A ground-state bootstrap for a spin-½ chain with XX, XZ, YY and ZZ terms

Each site n ∈ ℤ has a spin ½, with Pauli matrices Xₙ, Yₙ, Zₙ, and

H = Σₙ [XₙXₙ₊₁ + 1.5 (XₙZₙ₊₁ + YₙYₙ₊₁) − 1.5 ZₙZₙ₊₁].

Without a trial state, bound ⟨YₙYₙ₊₂⟩ and the energy per site, e, in every translation-invariant ground state.

Bounds are rounded outwards (lower ones down, upper ones up). Widths and percentages come from the printed bounds.

A ground state is stationary and no local operator A can lower its energy, so ⟨[H, A]⟩ = 0 and ⟨A†[H, A]⟩ ≥ 0. Here

[H, Xₙ] = 2i(1.5Xₙ₋₁Yₙ − 1.5Yₙ₋₁Zₙ − 1.5Zₙ₋₁Yₙ − 1.5YₙZₙ₊₁ − 1.5ZₙYₙ₊₁),
[H, Yₙ] = 2i(−1.5Xₙ₋₁Xₙ + Xₙ₋₁Zₙ + 1.5Zₙ₋₁Xₙ + 1.5XₙZₙ₊₁ + ZₙXₙ₊₁ + 1.5ZₙZₙ₊₁),
[H, Zₙ] = 2i(−Xₙ₋₁Yₙ + 1.5Yₙ₋₁Xₙ + 1.5XₙYₙ₊₁ − YₙXₙ₊₁ − 1.5YₙZₙ₊₁).

A semidefinite program over locally translation-invariant density matrices on three spins gives only ⟨YₙYₙ₊₂⟩ ≥ −1. Each line adds one equation, or the real part of one inequality, rescaled and with its strings translated to the origin. It was picked for its gain and brevity, from up to 12 violated ones tried at that step. Its value at the previous optimum and the program's new bound follow. Any last steps that gained almost nothing are left out.
- A = Y₂ + iX₁Z₂ − 2iZ₁X₂: ⟨6X₁X₂ + 6X₁Z₂ + 16Y₁Y₂ − 14Z₁Z₂ − 2X₁X₃ − 3X₁Z₃ − 12Y₁Y₃ + 6Z₁Z₃⟩ ≤ −4 (was 12.96), and now ⟨YₙYₙ₊₂⟩ ≥ −0.533.
- A = X₁X₂ − X₁Z₂ + 2Z₁X₂: ⟨5X₁X₂ + X₁Z₂ + 36Y₁Y₂ + 7Z₁X₂ − 19Z₁Z₂ − 24Y₁Y₃⟩ ≤ 0 (was 7.87), and now ⟨YₙYₙ₊₂⟩ ≥ −0.485.
- A = X₁ + 2Z₁ + 2iY₁Z₂: ⟨38X₁X₂ + 53X₁Z₂ + 54Y₁Y₂ + 26Z₁X₂ − 36Z₁Z₂ + 4X₁Z₃ + 12Z₁Z₃⟩ ≤ −36 (was −31.98), and now ⟨YₙYₙ₊₂⟩ ≥ −0.478.

Starting afresh from ⟨YₙYₙ₊₂⟩ ≤ 1:
- A = Z₂ − iY₁X₂: ⟨4X₁X₂ + 3X₁Z₂ + 6Y₁Y₂ − 5Z₁Z₂ + 3Y₁Y₃⟩ ≤ −3 (was 3.00), and still ⟨YₙYₙ₊₂⟩ ≤ 1.
- A = Y₁ − 2Y₂ − iX₁X₂: ⟨4X₁X₂ + 18X₁Z₂ − 6Z₁X₂ − 14Z₁Z₂ − 3X₁X₃ − 6X₁Z₃ + 3Z₁X₃⟩ ≤ −6 (was −0.01), and now ⟨YₙYₙ₊₂⟩ ≤ 0.945.
- A = Y₁ − Y₂ − iZ₁Z₂: ⟨3X₁X₂ + 9X₁Z₂ − 3Z₁X₂ − 4Z₁Z₂ + 2X₁Z₃ − 2Z₁X₃ − 3Z₁Z₃⟩ ≤ −3 (was −2.29), and now ⟨YₙYₙ₊₂⟩ ≤ 0.937.

Starting afresh from e ≤ 2.954:
- A = X₁ + X₂ + iY₁Z₂: ⟨16X₁X₂ + 15X₁Z₂ + 24Y₁Y₂ + 6Z₁X₂ − 24Z₁Z₂ − 6X₁Z₃ + 6Y₁Y₃ + 6Z₁Z₃⟩ ≤ −12 (was 50.85), and now e ≤ 0.408.
- A = 2Y₁ − Y₂ − 2iZ₁Z₂: ⟨12X₁X₂ + 27X₁Z₂ + 6Y₁Y₂ − 6Z₁X₂ − 11Z₁Z₂ + 8X₁Z₃ − 4Z₁X₃ − 6Z₁Z₃⟩ ≤ −12 (was 25.05), and now e ≤ −0.591.
- A = 2X₁Z₂ − 2Z₁X₂ + Z₁Z₂: ⟨11X₁Z₂ + 27Y₁Y₂ + 4Z₁X₂ − 16Z₁Z₂ − 24Y₁Y₃⟩ ≤ 0 (was 16.46), and now e ≤ −0.698.

The state may be averaged over complex conjugation and over the Pauli strings that commute with H, which settles many equations. With the remaining ones that fit the window (for single strings A within it), and the inequalities of all A on k adjacent spins, the bounds are as follows. Widths are those of e, relative to the estimate |e| ≈ 1.91605 from the trial state below.

spins | k | equations | ⟨YₙYₙ₊₂⟩ | e | width / |e| | time
3 | 2 | 1 | −0.370 to 0.900 | −2.097 to −1.161 | 49% | 0.06 s
4 | 3 | 14 | −0.091 to 0.657 | −2.050 to −1.656 | 21% | 0.2 s
5 | 3 | 40 | −0.033 to 0.607 | −1.9686 to −1.686 | 15% | 0.4 s
6 | 3 | 200 | −0.019 to 0.599 | −1.9686 to −1.700 | 14% | 9 s

A matrix-product state of bond dimension 32 has ⟨YₙYₙ₊₂⟩ = 0.4908 and proves e ≤ −1.91605. On six spins:

conditions | ⟨YₙYₙ₊₂⟩
equations only | −0.672 to 0.720
equations, k = 1 | −0.672 to 0.713
equations, k = 2 | −0.165 to 0.695
equations, k = 3 | −0.019 to 0.599
e ≤ −1.91605 only | 0.244 to 0.767
equations, k = 3, e ≤ −1.91605 | 0.368 to 0.585

On six spins positivity alone gives e ≥ −1.9701, and commutators raise that to −1.9686, closing about 3% of its gap to −1.91605. Without a trial state, the best bounds are −0.019 ≤ ⟨YₙYₙ₊₂⟩ ≤ 0.599 and −1.9686 ≤ e ≤ −1.700. They come from the first table's row for six spins. The programs' certificates are not printed.